Bottom of the lowest band, from local energies, in a body-centred orthorhombic lattice with space group Iba2

A particle in the infinite continuum has H = −∇² + V, where

V = 8 C₁ − 10 C₂ + 4 C₃
C₁ = cos x cos y
C₂ = sin 2x sin y cos z
C₃ = sin 2z

The coordinates are the phases bᵢ·r of the conventional cell's reciprocal basis, so ∇² = ∂x² + 1.5∂y² + 2∂z², with energies in units of ħ²b₁²/2m. Reciprocal vectors G = (h, j, l) have integer entries with h + j + l even, and |G|² = h² + 1.5j² + 2l². Bound the least energy E₀, which is measured from V's mean.

Bounds are rounded outwards (lower ones down, upper ones up). Percentages come from the printed numbers.

Term by term V ≥ −(8×1 + 10×1 + 4×1) = −22, and subdividing the cell proves V ≥ v = −14. To improve on E₀ ≥ −14, write H = (∇ + ∇S)†·(∇ + ∇S) + ε, with S real and periodic. Here ε = V + ∇²S − |∇S|² is the local energy of exp(−S). The first term is nonnegative and annihilates exp(−S), so min ε ≤ E₀ ≤ max ε (Barta).

Build S from C₁, C₂ and C₃. Each symmetrized wave C below has −∇²C = tC, so its coefficient in ∇Cᵢ·∇Cⱼ is that in CᵢCⱼ times (tᵢ + tⱼ − t)/2.

wave | t | size at most
C₁ | 2.5 | 1
C₂ | 7.5 | 1
C₃ | 8 | 1
C₄ = cos 2x | 4 | 1
C₅ = cos 2y | 6 | 1
C₆ = sin 2x sin y sin z | 7.5 | 1
C₇ = cos 2z | 8 | 1
C₈ = sin x sin 2y cos z | 9 | 1
C₉ = cos 2x cos 2y | 10 | 1
C₁₀ = cos x cos y sin 2z | 10.5 | 1
C₁₁ = cos 2y cos 2z | 14 | 1
C₁₂ = cos 4x | 16 | 1
C₁₃ = sin 3x sin 2y cos z | 17 | 1
C₁₄ = cos 4x cos 2y | 22 | 1
C₁₅ = sin 2x sin y sin 3z | 23.5 | 1
C₁₆ = cos 4x cos 2z | 24 | 1
C₁₇ = cos 4x cos 2y cos 2z | 30 | 1
C₁₈ = cos 4z | 32 | 1

C₁² = 1/4 + (1/4) C₄ + (1/4) C₅ + (1/4) C₉, so |∇C₁|² = 5/8 + (1/8) C₄ − (1/8) C₅ − (5/8) C₉
C₁C₂ = (1/4) C₈ + (1/4) C₁₃, so ∇C₁·∇C₂ = (1/8) C₈ − (7/8) C₁₃
C₁C₃ = C₁₀, so ∇C₁·∇C₃ = 0
C₂² = 1/8 − (1/8) C₅ + (1/8) C₇ − (1/8) C₁₁ − (1/8) C₁₂ + (1/8) C₁₄ − (1/8) C₁₆ + (1/8) C₁₇, so |∇C₂|² = 15/16 − (9/16) C₅ + (7/16) C₇ − (1/16) C₁₁ + (1/16) C₁₂ − (7/16) C₁₄ + (9/16) C₁₆ − (15/16) C₁₇
C₂C₃ = (1/2) C₆ + (1/2) C₁₅, so ∇C₂·∇C₃ = 2 C₆ − 2 C₁₅
C₃² = 1/2 − (1/2) C₁₈, so |∇C₃|² = 4 + 4 C₁₈

For S = s₁C₁ + s₂C₂ + s₃C₃, ε has mean −0.625 s₁² − 0.9375 s₂² − 4 s₃², and its terms include C₁ times 8 − 2.5 s₁, C₂ times −10 − 7.5 s₂ and C₃ times 4 − 8 s₃.

The coefficients 3.2, −4/3 and 0.5 would make ∇²S cancel V. Tuned for a term-by-term estimate, S = 0.38 C₁ − 0.68 C₂ + 0.16 C₃ gives
ε = −0.62615 + 7.05 C₁ − 4.9 C₂ + 2.72 C₃ − 0.01805 C₄ + 0.27815 C₅ + 0.4352 C₆ − 0.2023 C₇ + 0.0646 C₈ + 0.09025 C₉ + 0.0289 C₁₁ − 0.0289 C₁₂ − 0.4522 C₁₃ + 0.2023 C₁₄ − 0.4352 C₁₅ − 0.2601 C₁₆ + 0.4335 C₁₇ − 0.1024 C₁₈.
The waves add up to at most 17.703 in size, so E₀ ≥ −18.33, which is no better than v.

Tuned for the true minimum, S = 1.1 C₁ − 0.74 C₂ + 0.32 C₃ gives
ε = −1.679225 + 5.25 C₁ − 4.45 C₂ + 1.44 C₃ − 0.15125 C₄ + 0.459275 C₅ + 0.9472 C₆ − 0.239575 C₇ + 0.2035 C₈ + 0.75625 C₉ + 0.034225 C₁₁ − 0.034225 C₁₂ − 1.4245 C₁₃ + 0.239575 C₁₄ − 0.9472 C₁₅ − 0.308025 C₁₆ + 0.513375 C₁₇ − 0.4096 C₁₈.
Subdivision proves −7.28 ≤ ε ≤ 6.9 everywhere.

Since min ε is concave in S, it can be maximized numerically, and then proved by subdivision. The listed waves join S in order of their terms' sizes in the last ε above. The shortfall is measured from the upper end of −5.544 ≤ E₀ ≤ −5.543, which Ritz's method and a Schur complement give in 475 fully symmetric functions (the ground state is positive, so it has that symmetry).

waves in S | rounded coefficients of C₁, C₂, C₃ | E₀ ≥ | relative shortfall | time
C₁, C₂ and C₃ | 1.1, −0.73, 0.33 | −7.28 | 31% | 0.1 s
+ C₆, C₁₃ | 1.0, −0.73, 0.32 | −7.16 | 29% | 0.3 s
+ C₉, C₁₅, C₁₇ | 1.5, −0.90, 0.34 | −6.81 | 23% | 2.0 s
+ C₅, C₇, C₁₄, C₁₆, C₁₈ | 1.5, −0.95, 0.43 | −6.15 | 11% | 0.7 s
+ C₄, C₈, C₁₀, C₁₁, C₁₂ | 1.5, −0.95, 0.41 | −6.02 | 8.6% | 0.8 s
+ 18 more from the previous row's ε | 1.7, −1.0, 0.42 | −5.86 | 5.7% | 1.3 s

Add one wave to C₁, C₂ and C₃ and optimize again, for six of the 15 others. C₅ with a rounded coefficient of 0.054 gives E₀ ≥ −7.06 (removing 13% of the shortfall), C₆ with 0.0082 gives −7.23 (2.9%), C₉ with 0.055 gives −7.21 (4.0%), C₁₃ with 0.030 gives −7.22 (3.5%), C₁₅ with −0.0047 gives −7.23 (2.9%) and C₁₇ with 0.023 gives −7.14 (8.1%).

Second-order perturbation theory gives −8²×(1/4)/2.5 − 10²×(1/8)/7.5 − 4²×(1/2)/8 ≈ −9.067, which is provably too low, by about 64% of |E₀|.